Temple's bound by hand for the lowest Pᵉ level of charges −2, −3, +13 with masses 4, 1, ∞

Particles 1, 2 and 3 have charges −2, −3, +13 and masses 4, 1, ∞, and move in continuous space. With ħ = 1,
H = p₁²/8 + p₂²/2 − 26/r₁ − 39/r₂ + 6/r₁₂,
where r₁ and r₂ are measured from particle 3.
The Pᵉ sector has L = 1 and even parity. It has no s orbitals, so its continuum starts at E∞ = −338, the 2p energy of the pair (1, 3). Enclose its lowest level E₁ with a single exponential, relative to the binding energy B = E∞ − E₁.

Bounds are rounded outwards (lower ones down, upper ones up). Gaps and the final percentages come from the printed numbers.

The next level. Removing the positive term 6/r₁₂ lowers the first levels to −528.12… (2p2p), −422.5 (2p3p) and −385.53… (2p4p). On 2p2p and 2p3p, r₁₂ has the matrix D ≈ [0.13827, −0.043081; −0.043081, 0.32511], and by Cauchy–Schwarz 1/r₁₂ is at least the operator that is D⁻¹ on them and 0 elsewhere (Bazley's projection). Adding 6D⁻¹ to their energies gives [−482.86, 6.00; 6.00, −403.25], with eigenvalues −483.31 and −402.80. 2p4p and the higher states stay put, so, rounding down, E₂ ≥ −402.9. With no level in between, (H − E₁)(H + 402.9) ≥ 0, which is Temple's E₁ ≥ ⟨H⟩ − σ²/(−402.9 − ⟨H⟩) for a state with ⟨H⟩ < −402.9 and variance σ².

An uncorrelated function. Take φ = A exp(−52r₁ − 17.5r₂), with wⱼ = xⱼ + iyⱼ, A = w₁z₂ − z₁w₂ and θᵢ the angle at particle i:
Hφ/φ = −491.125 − 4/r₂ + 6/r₁₂.
Here ⟨1/r₂⟩ = 8.75 and ⟨1/r₁₂⟩ ≈ 8.01251, so ⟨H⟩ ≈ −491.1250 − 35.0000 + 48.0751 = −478.0499, which rounds up to −478.049. Also ⟨1/r₁₂²⟩ ≈ 82.0494, ⟨1/r₂²⟩ = 1225/12 and ⟨1/(r₂r₁₂)⟩ ≈ 86.8403. The covariances of 1/r₂ and 1/r₁₂ are
[25.52, 16.73; 16.73, 17.85].
Weighted by the coefficients in Hφ/φ, the diagonal gives 408 + 643 and the cross terms −803, so σ² ≈ 248. Subtracting 248/75.149 gives −481.35 ≤ E₁ ≤ −478.049.

A correlated function. Take φ = A exp(−52r₁ − 18.5r₂ + 1.25r₁₂):
Hφ/φ ≈ −510.1016 − 2/r₂ + 2.875/r₁₂ + 16.25 cos θ₁ + 23.125 cos θ₂.
Here ⟨1/r₂⟩ ≈ 8.6768, ⟨1/r₁₂⟩ ≈ 7.8591, ⟨cos θ₁⟩ ≈ 0.32631 and ⟨cos θ₂⟩ ≈ 0.91720, so ⟨H⟩ ≈ −510.1016 − 17.3536 + 22.5949 + 5.3025 + 21.2103 = −478.3475, which rounds up to −478.347. The covariances of 1/r₂, 1/r₁₂, cos θ₁ and cos θ₂ are
[25.423, 16.318, 0.62762, −0.39287; 16.318, 16.992, −0.10374, −0.29160; 0.62762, −0.10374, 0.17952, −0.011215; −0.39287, −0.29160, −0.011215, 0.016618].
Weighted by the coefficients in Hφ/φ, the diagonal gives 101.69 + 140.45 + 47.40 + 8.89 and the cross terms −249.01, so σ² ≈ 49.42. Subtracting 49.42/75.447 gives −479.003 ≤ E₁ ≤ −478.347.

For scale, a separate calculation with 91 Hylleraas terms gives −478.43572 ≤ E₁ ≤ −478.43533, whose upper end gives B ≈ 140. These are several choices of exp(−αr₁ − βr₂ + γr₁₂), some tuned on a coarse grid:
choice | α, β, γ | E₁ ≤ | σ² | E₁ ≥ | gap/B
hydrogenic | 52, 19.5, 0 | −475.466 | 754.8 | −485.87 | 0.074
tuned for ⟨H⟩ at γ = 0 | 51.5, 17, 0 | −478.136 | 254 | −481.52 | 0.024
tuned for Temple at γ = 0 | 52, 17.5, 0 | −478.049 | 248 | −481.35 | 0.024
tuned for ⟨H⟩ | 51.5, 18, 0.95 | −478.360 | 77.8 | −479.392 | 0.0074
tuned for Temple | 52, 18.5, 1.25 | −478.347 | 49.42 | −479.003 | 0.0047
exact cusps | 52, 19.5, 2.4 | −478.027 | 175.9 | −480.369 | 0.017

One more term, ψ = (1 + t f) A exp(−52r₁ − 18.5r₂ + 1.25r₁₂), with t chosen for the lower bound:
f | t | E₁ ≤ | σ² | E₁ ≥ | gap/B
r₁₂² | −0.79 | −478.278 | 50.1 | −478.943 | 0.0048
r₁r₂ cos θ₃ | 2.6 | −478.373 | 38.8 | −478.888 | 0.0037
(r₁ − r₂)² | 0.77 | −478.3689 | 45.1 | −478.967 | 0.0043
r₂ | −0.16 | −478.306 | 50.9 | −478.982 | 0.0048
The table leaves out f = r₁₂, r₁r₂, r₁, r₂² and (r₁₂ − r₂), each of which removes under 3% of the lower bound's error. For f = r₁r₂ cos θ₃, in Lehmann's form, E₁ ≥ −402.9 + ‖(H + 402.9)ψ‖²/⟨ψ|H + 402.9|ψ⟩ ≈ −402.9 − (5741.7 − 7.1893t + 1.0339t²)/(75.447 − 0.0062665t − 0.0034747t²), which at t = 2.6 is at least −478.888.

Measured from −478.43533, that function's upper bound is 0.045% of B higher and its lower bound 0.32% lower, against 35% without repulsion. Bazley's small matrix itself gives E₁ ≥ −483.4, which is 3.5% lower.